Closed-form bounds for an acyclic C₁₄H₁₆ non-Kekulé diradical in the Hubbard model

The molecule is C₁₄H₁₆, with the SMILES [CH2]C([CH2])=C(C=C)C=CC=CC(=C)C=C. Its 14 carbons, numbered in that order, have one π orbital each, and the 13 bonds are 1–2–3, 4–5–6, 7–8–9–10–11–12, 13–14, 2–4, 4–7 and 11–13. The Hamiltonian is H = −t Σ hᵢⱼ + U Σ nᵢ↑nᵢ↓, where hᵢⱼ = Σσ (c†ᵢσ cⱼσ + h.c.) hops along a bond. Here t = 1 and U = 2, so energies are in units of t.

We bracket E₀, the lowest energy of this finite lattice model with 14 π electrons, from the bond graph and its spectrum. Working figures are rounded, while bounds come from interval arithmetic.

Bounds are rounded outwards (lower ones down, upper ones up), and working figures to the nearest. Gaps and percentages come from the printed bounds.

The graph is bipartite, with the eight atoms 1, 3, 4, 6, 8, 10, 12 and 13 on one sublattice and six on the other, so by Lieb's theorem the ground state has spin 1. Its adjacency matrix A has two zero eigenvalues, and the others are ±x, where y = x² solves y⁶ − 13y⁵ + 63y⁴ − 142y³ + 153y² − 72y + 11 = 0. So x = 2.1384, 1.9620, 1.4707, 1.1893, 0.8453 and 0.5347. Dropping the repulsion gives E₀ ≥ −2Σx ≥ −16.281.

At half filling the repulsion equals Σ(nᵢ − 1)². Give each atom all of its repulsion and half of each hop. Its d neighbours act as one orbital with hopping √d/2, so that star's lowest energy is 0.5 − √(0.25 + d). With five of degree 1, six of degree 2 and three of degree 3, E₀ ≥ −5×0.6181 − 6×1.0000 − 3×1.3028 = −12.9989.

Langer and Mattis's bound splits H − 7 by spin, into two copies of Tσ + 0.5Σsᵢ(nᵢσ − ½), where Tσ is one spin's hopping and sᵢ = 2nᵢ,−σ − 1 = ±1 is conserved. With s the diagonal matrix of those signs, each is at least −½tr√(A² + 0.25 − 0.5(As + sA)). Changing sign on one sublattice reverses only the last term, so by concavity it can be dropped:
E₀ ≥ 7 − tr√(A² + 0.25) ≈ 7 − 2(2.1961 + 2.0247 + 1.5534 + 1.2901 + 0.9821 + 0.7321) − 2×0.5 = −11.5570, and the certified bound is E₀ ≥ −11.557.

Counting closed walks avoids the eigenvalues. From tr A² = 26, Jensen's inequality gives E₀ ≥ 7 − 14√(13/7 + 0.25) ≥ −13.323. The graph has 13 bonds, 15 two-bond paths, 15 three-bond paths and three three-armed stars, so tr A⁴ = 2×13 + 4×15 = 86 and tr A⁶ = 2×13 + 12×15 + 6×15 + 12×3 = 332. The Gauss rule with these moments of y = x² has nodes at the roots of 44y² − 201y + 103, 0.5882 and 3.9800, with weights 8.7622 and 5.2378. It can only overestimate √(y + 0.25), whose fourth derivative is negative, so E₀ ≥ −11.795, which recovers 87% of the 1.766 that Jensen lost.

For upper bounds, let the two spins fill the negative levels of −A with opposite staggered potentials ±Δ. At Δ = 0.5, with ω = √(x² + Δ²), each eigenvalue ±x contributes −x²/ω to the hopping energy and Δ/ω to the total staggered moment.

x | eigenvalues | ω | x²/ω | Δ/ω
2.1384 | 2 | 2.1961 | 2.0822 | 0.2277
1.9620 | 2 | 2.0247 | 1.9012 | 0.2470
1.4707 | 2 | 1.5534 | 1.3924 | 0.3219
1.1893 | 2 | 1.2901 | 1.0964 | 0.3876
0.8453 | 2 | 0.9821 | 0.7276 | 0.5091
0.5347 | 2 | 0.7321 | 0.3905 | 0.6830
0.0000 | 2 | 0.5000 | 0.0000 | 1.0000

The hopping energy is −15.1806, and the moment per atom is m = 0.48233. Each atom's double occupancy is (1 − mᵢ²)/4, and uneven moments only lower the total, so this spin-density wave's repulsion is at most 7(1 − m²) ≈ 5.3715, and E₀ ≤ −9.809. A self-consistent unrestricted determinant reaches −9.940, with |n↑ − n↓| = 0.71 (1, 3), 0.63 (12), 0.52 (6), 0.46 (14), 0.42 (10), 0.37 (8), 0.36 (7), 0.35 (4), 0.34 (9), 0.32 (5, 13), 0.29 (2) and 0.28 (11) on the atoms in brackets.

A product of singlets puts the two-electron ground state on 2–4, 5–6, 7–8, 9–10, 11–12 and 13–14 (1 − √5 = −1.2361 each), and leaves one electron on each of atoms 1 and 3. The other seven bonds average to zero, so E₀ ≤ −7.416.

With the unrestricted determinant, −11.557 ≤ E₀ ≤ −9.940, a gap of 16% of that state's binding energy from separate atoms. The ground state is also a trial state at any other U′, with energy E₀ + (U′ − 2)D, where D = Σ⟨nᵢ↑nᵢ↓⟩. Langer and Mattis's bound is −16.281 at U′ = 0 and −6.822 at U′ = 6, so (−6.822 + 9.940)/4 ≤ D ≤ (−9.940 + 16.281)/2. The mean double occupancy D/14 therefore lies between 0.055 and 0.227.